The best shape of cluster for the t–J model on the face-centred cubic lattice at n = 3/4

Spin-½ electrons move on an infinite three-dimensional lattice, and the operators c are projected so that no site is doubly occupied. The bond vectors, in the lattice basis, are (1,0,0), (0,1,0), (0,0,1), (1,0,−1), (1,−1,0), (0,1,−1). Each site has twelve bonds.

  H = Σ_bonds [−t T_ij + J(S_i·S_j − (1/4) n_i n_j)],

with T_ij = Σ_σ (c†_iσ c_jσ + h.c.), n_i = n_i↑ + n_i↓ and S_i the spin at i. Here t = −1 and J = 0.3. There are n = 3/4 electrons per site, and e is the ground-state energy per site.

Which of these clusters of six sites gives the highest lower bound on e? Sites are named by position, so 100 is the site at (1,0,0).
  (a) 011 012 020 101 112 201
  (b) 020 021 022 110 111 200
  (c) 020 021 100 101 110 210
  (d) 011 012 021 101 201 210
  (e) 011 012 111 120 121 201
  (f) 000 001 002 010 100 110
  (g) 001 002 010 011 100 101
  (h) 011 012 021 101 110 111
  (i) 001 010 011 100 101 110

Bounds are rounded outwards (lower ones down, upper ones up). Gaps come from the printed numbers.

Averaging a ground state over the lattice's symmetries keeps its energy and gives equivalent terms equal means. So if a cluster operator h has the same total coefficient, for each type of term, as one cell of H − μ Σ n_i, then e − 0.75μ = ⟨h⟩, which is at least the lowest level λ of h over all sectors of particle number and Sᶻ. Each bound has its own best μ, and a cluster's means refer to a mixture of the lowest states of h with the right density. A cell has six bonds, so with the sites numbered as listed, equal weights are:
cluster | bonds | shape | weight of a bond | of a site
(a) | 12 13 14 25 46 | tree | 6/5 | 1/6
(b) | 12 14 23 25 45 46 | 4-ring, two dangling sites | 1 | 1/6
(c) | 12 15 34 35 45 56 | triangle, three dangling sites | 1 | 1/6
(d) | 12 13 14 23 45 56 | triangle, three dangling sites | 1 | 1/6
(e) | 12 13 23 34 35 36 45 | two triangles, one dangling site | 6/7 | 1/6
(f) | 12 14 15 23 24 25 45 46 56 | five triangles, one dangling site | 2/3 | 1/6
(g) | 12 13 14 15 16 24 26 34 35 46 56 | seven triangles | 6/11 | 1/6
(h) | 12 13 14 15 16 23 26 36 45 46 56 | eight triangles | 6/11 | 1/6
(i) | 12 13 14 15 23 24 26 35 36 45 46 56 | eight triangles | 1/2 | 1/6

Upper bounds come from trial states. Uncorrelated sites, filled at random, have energy −81/320. A Fermi sea with one fixed spin direction on each site (a net spin of 0.38 per site) gives e ≤ −1.2605. Separate rods holding 13/24 of the bonds, in matrix-product states of bond dimension 50, give e ≤ −1.1547. A gap is the distance from a lower bound to −1.2605, relative to the energy −81/320 + 1.2605 ≈ 1.0074 gained over the uncorrelated sites.

Each bound is at its best μ. N lists the particle numbers in one optimal mixture, with uncertified probabilities.
cluster | equal weights | optimized weights | gap | N | seconds
(a) | −3.4960 | −3.2866 | 201% | 4 (0.50), 5 (0.50) | 0.1
(b) | −3.2324 | −2.9700 | 170% | 4 (0.50), 5 (0.50) | <0.1
(c) | −3.2594 | −2.8222 | 155% | 3 (0.02), 4 (0.46), 5 (0.52) | 0.2
(d) | −3.3169 | −2.9486 | 168% | 3 (0.01), 4 (0.48), 5 (0.51) | 0.2
(e) | −2.9798 | −2.6661 | 140% | 3 (0.054), 4 (0.392), 5 (0.554) | 0.1
(f) | −2.6245 | −2.4237 | 115% | 3 (0.056), 4 (0.388), 5 (0.556) | 0.4
(g) | −2.4369 | −2.3240 | 106% | 3 (0.03), 4 (0.44), 5 (0.53) | 0.3
(h) | −2.4037 | −2.2653 | 99.7% | 2 (0.03), 4 (0.41), 5 (0.56) | 0.2
(i) | −2.4031 | −2.4031 | 113% | 4 (0.50), 5 (0.50) | <0.1

Cluster (h) is best after optimization, while with equal weights (i) is best. More bonds do not settle it: (i) has 12, against 11 in (h). Reweighting helps (c) most, by 0.4372.

The weights of (a), at μ = 6.33, round to
  h = 3.38(T_12 + T_14)/2 + 1.04 T_13 + 1.58(T_25 + T_46)/2 + 1.17(S_1·S_2 + S_1·S_4)/2 + 0.48 S_1·S_3 + 0.15(S_2·S_5 + S_4·S_6)/2 − 0.1(n_1 n_2 + n_1 n_4)/2 + 0.62 n_1 n_3 − 0.97(n_2 n_5 + n_4 n_6)/2 − 3.19 n_1 − 2.08(n_2 + n_4)/2 − n_3 − 0.06(n_5 + n_6)/2.
With 0, 1, 2, … electrons the lowest levels are about 0.00, −4.97, −6.83, −7.70, −8.035, −8.033, −7.54. The proved minimum gives e ≥ −8.0350 + 6.33 × 0.75 = −3.2875. A separate certificate, not shown, has less rounded coefficients, and its own minimum over all particle numbers gives −3.2866.

The weights of (g), at μ = 2.53, round to
  h = 0.74 T_12 + 0.94(T_13 + T_15)/2 + 1.67(T_14 + T_16)/2 + 0.92(T_24 + T_26)/2 + 0.81(T_34 + T_56)/2 + 0.18 T_35 + 0.74 T_46 + 0.23 S_1·S_2 + 0.14(S_1·S_3 + S_1·S_5)/2 + 0.78(S_1·S_4 + S_1·S_6)/2 + 0.34(S_2·S_4 + S_2·S_6)/2 − 0.01(S_3·S_4 + S_5·S_6)/2 + 0.32 S_4·S_6 − 0.32 n_1 n_2 + 1.19(n_1 n_3 + n_1 n_5)/2 − 1.55(n_1 n_4 + n_1 n_6)/2 − 1.21(n_2 n_4 + n_2 n_6)/2 + 1.08(n_3 n_4 + n_5 n_6)/2 + 0.57 n_3 n_5 − 0.21 n_4 n_6 − 0.55 n_1 + 1.14 n_2 − 3.59(n_3 + n_5)/2 + 0.47(n_4 + n_6)/2.
The levels are about 0.00, −2.08, −3.54, −4.218, −4.220, −4.225, −3.41. The proved minimum gives e ≥ −4.2250 + 2.53 × 0.75 = −2.3275. A separate certificate with less rounded coefficients gives −2.3240.

For (h), at μ = 1.55, h is the sum over rows of the coefficient times the average of the operators.
operators | equal share | mean at equal shares (uncertified) | optimized coefficient, rounded
T_ij, total 6:
  T_12, T_13, T_14, T_15, T_26, T_36, T_46, T_56 | 8/11 | −0.33 | 4.87
  T_16 | 1/11 | −0.48 | 0.93
  T_23, T_45 | 2/11 | −0.51 | 0.2
S_i·S_j, total 1.8:
  S_1·S_2, S_1·S_3, S_1·S_4, S_1·S_5, S_2·S_6, S_3·S_6, S_4·S_6, S_5·S_6 | 8/11 | 0.02 | 1.17
  S_1·S_6 | 1/11 | 0.13 | 0.52
  S_2·S_3, S_4·S_5 | 2/11 | 0.12 | 0.11
n_i n_j, total −0.45:
  n_1 n_2, n_1 n_3, n_1 n_4, n_1 n_5, n_2 n_6, n_3 n_6, n_4 n_6, n_5 n_6 | 8/11 | 0.54 | 0.85
  n_1 n_6 | 1/11 | 0.52 | −1.13
  n_2 n_3, n_4 n_5 | 2/11 | 0.49 | −0.17
n_i, total −1.55:
  n_1, n_6 | 1/3 | 0.76 | −0.69
  n_2, n_3, n_4, n_5 | 2/3 | 0.74 | −0.86
The levels are about 0.00, −1.52, −3.423, −3.414, −3.431, −3.428, −2.47. The proved minimum gives e ≥ −3.4312 + 1.55 × 0.75 = −2.2687. A separate certificate with less rounded coefficients gives −2.2653. Equal weights let ⟨T_12⟩ exceed ⟨T_23⟩ by 0.18, and the optimum brings both to about −0.34.

The gap 1.0048 of (h) splits among the terms of H by the difference of their uncertified means:
term | coefficient per site | mean in the bound | in the best trial state | part of the gap
T_ij | 6 | −0.344 | −0.210 | 0.804
S_i·S_j | 1.8 | 0.020 | 0.138 | 0.212
n_i n_j | −0.45 | 0.526 | 0.551 | −0.011

Two shapes can share H, each adding its own λ. Pairing (h) with (a), (b), (c), (d), (e), (f), (g) or (i) gains nothing at this precision.

Result: −2.2653 ≤ e ≤ −1.2605, a gap of 99.7%. The lower bound comes from the separate certificate for cluster (h).

With J set to zero, the optimized bounds become (a) −2.7269, (b) −2.6286, (c) −2.6089, (d) −2.7194, (e) −2.4298, (f) −2.3837, (g) −2.2288, (h) −2.2121 and (i) −2.2808, so the lead is unchanged.